Hydrogen in a hard sphere with a cubic field

In atomic units and without spin, H = ½p² − 1/r − 0.02(x⁴ + y⁴ + z⁴ − 3x²y² − 3y²z² − 3z²x²) in the continuum ball r < 3, with ψ = 0 at its wall. Enclose E, the lowest level with L_z ≡ 1 mod 4 and odd parity in z. Levels are counted within that sector.

Bounds are rounded outwards (lower ones and floors down, upper ones up). Gaps come from the printed numbers.

Split off U = −0.02(x⁴ + y⁴ + z⁴ − 3x²y² − 3y²z² − 3z²x²), which is at least −1.62 in the ball. The rest separates, and local energies bound its first levels:
level | orbital (m) | at least | with U = −1.62
1 | 3d (1) | 1.292 | −0.328
2 | 5g (−3) | 3.237 | 1.617
3 | 5g (1) | 3.237 | 1.617
4 | 4d (1) | 3.909 | 2.289
5 | 7i (−3) | 5.689 | 4.069

Try f = r²(3 − r)Y(2, 1), where Y(ℓ, m) are normalized spherical harmonics with Condon–Shortley signs.
  (x⁴ + y⁴ + z⁴ − 3x²y² − 3y²z² − 3z²x²)Y(2, 1) = r⁴[−(4/21)Y(2, 1) + (5√6/231)Y(4, 1) − (5√42/231)Y(4, −3) + (5√30030/6006)Y(6, 5) + (5√455/429)Y(6, 1) + (0.033693)Y(6, −3)], and ⟨r⁴⟩ = 3402/143.
With ⟨½p²⟩ = 2 and ⟨1/r⟩ = 1/2, ⟨H⟩ ≈ 2 − 0.5 + 0.090629, so E ≤ 1.591, and the variance is 1.909. Temple's bound E ≥ ⟨H⟩ − variance/(ρ − ⟨H⟩) needs a floor ρ under level 2 but above ⟨H⟩, and 1.617 is one.

To raise it, replace U by sU − 1.62(1 − s), so that every level rises with s. A floor ρ for one level then stays valid at larger s. There, each negative root of (H − ρ)v = μ(H − ρ)²v in a basis gives a floor ρ + 1/μ for one of the levels below (Lehmann). With 168 polynomials, and each s chosen beforehand from their Ritz values:
s | floor used | new floors, from level 1 | seconds, given the matrices
1 | 4.069 for level 5 | 1.351, 3.166, 3.339, 3.967 | 0.01
With ρ = 3.166 as the floor for level 2, the single function f gives E ≥ 1.5906 − 1.909/1.575 ≥ 0.3. Two orthogonal functions, each normalized, do better:
function | row of H | row of H² | coefficient
r²(3 − r)Y(2, 1) | 1.5906, 0.9006 | 4.4389, 10.5407 | 30
r²(3 − r)(r − 21/10)Y(2, 1) | 0.9006, 4.8315 | 10.5407, 45.2924 | −7
That mixture has ⟨H⟩ ≈ 1290.0315/949 ≈ 1.3594, ⟨H²⟩ ≈ 1787.2436/949 ≈ 1.8833 and variance 0.0353, so 1.339 ≤ E ≤ 1.360.

Lehmann's lower bound is Temple's for the best mixture. Here it and Ritz's upper bound use polynomials in r, x, y and z that vanish at the wall, and Δ ≈ 1.82 is the distance to level 2.
degree | functions | Lehmann from 1.617 | Lehmann from 3.166 | Ritz | gap/Δ | seconds, given the matrices
3 | 1 | −71 | 0.3 | 1.6 | 0.71 | 0.006
4 | 2 | 1.22 | 1.339 | 1.358 | 0.010 | 0.005
5 | 5 | 1.25 | 1.341 | 1.356 | 0.0082 | 0.007
6 | 8 | 1.296 | 1.3461 | 1.3546 | 0.0047 | 0.004
7 | 14 | 1.314 | 1.3475 | 1.3520 | 0.0025 | 0.004
9 | 30 | 1.35072 | 1.350987 | 1.351031 | 2.4e-5 | 0.005
11 | 55 | 1.350944 | 1.351014 | 1.351026 | 6.6e-6 | 0.007
13 | 91 | 1.35102470 | 1.351024933 | 1.351024973 | 2.2e-8 | 0.01

The best function has ⟨x⁴ + y⁴ + z⁴ − 3x²y² − 3y²z² − 3z²x²⟩ ≈ −2.61 (f has −4.53), and its largest weights are 0.9983 on Y(2, 1), 7.8e-4 on Y(4, −3), 6.1e-4 on Y(6, 1), 1.8e-4 on Y(6, 5) and 1.1e-4 on Y(4, 1) (uncertified).

Scaling the applied field:
factor | steps in s | level 2's floor before | after | lower | upper
0.1 | 0 | 3.075 | 3.075 | 1.29917 | 1.29918
0.3 | 1 | 2.751 | 3.218 | 1.31154 | 1.31155
0.7 | 1 | 2.103 | 3.189 | 1.33482 | 1.33483
1 | 1 | 1.617 | 3.166 | 1.35102 | 1.35103
1.3 | 2 | 1.131 | 3.141 | 1.36613 | 1.36614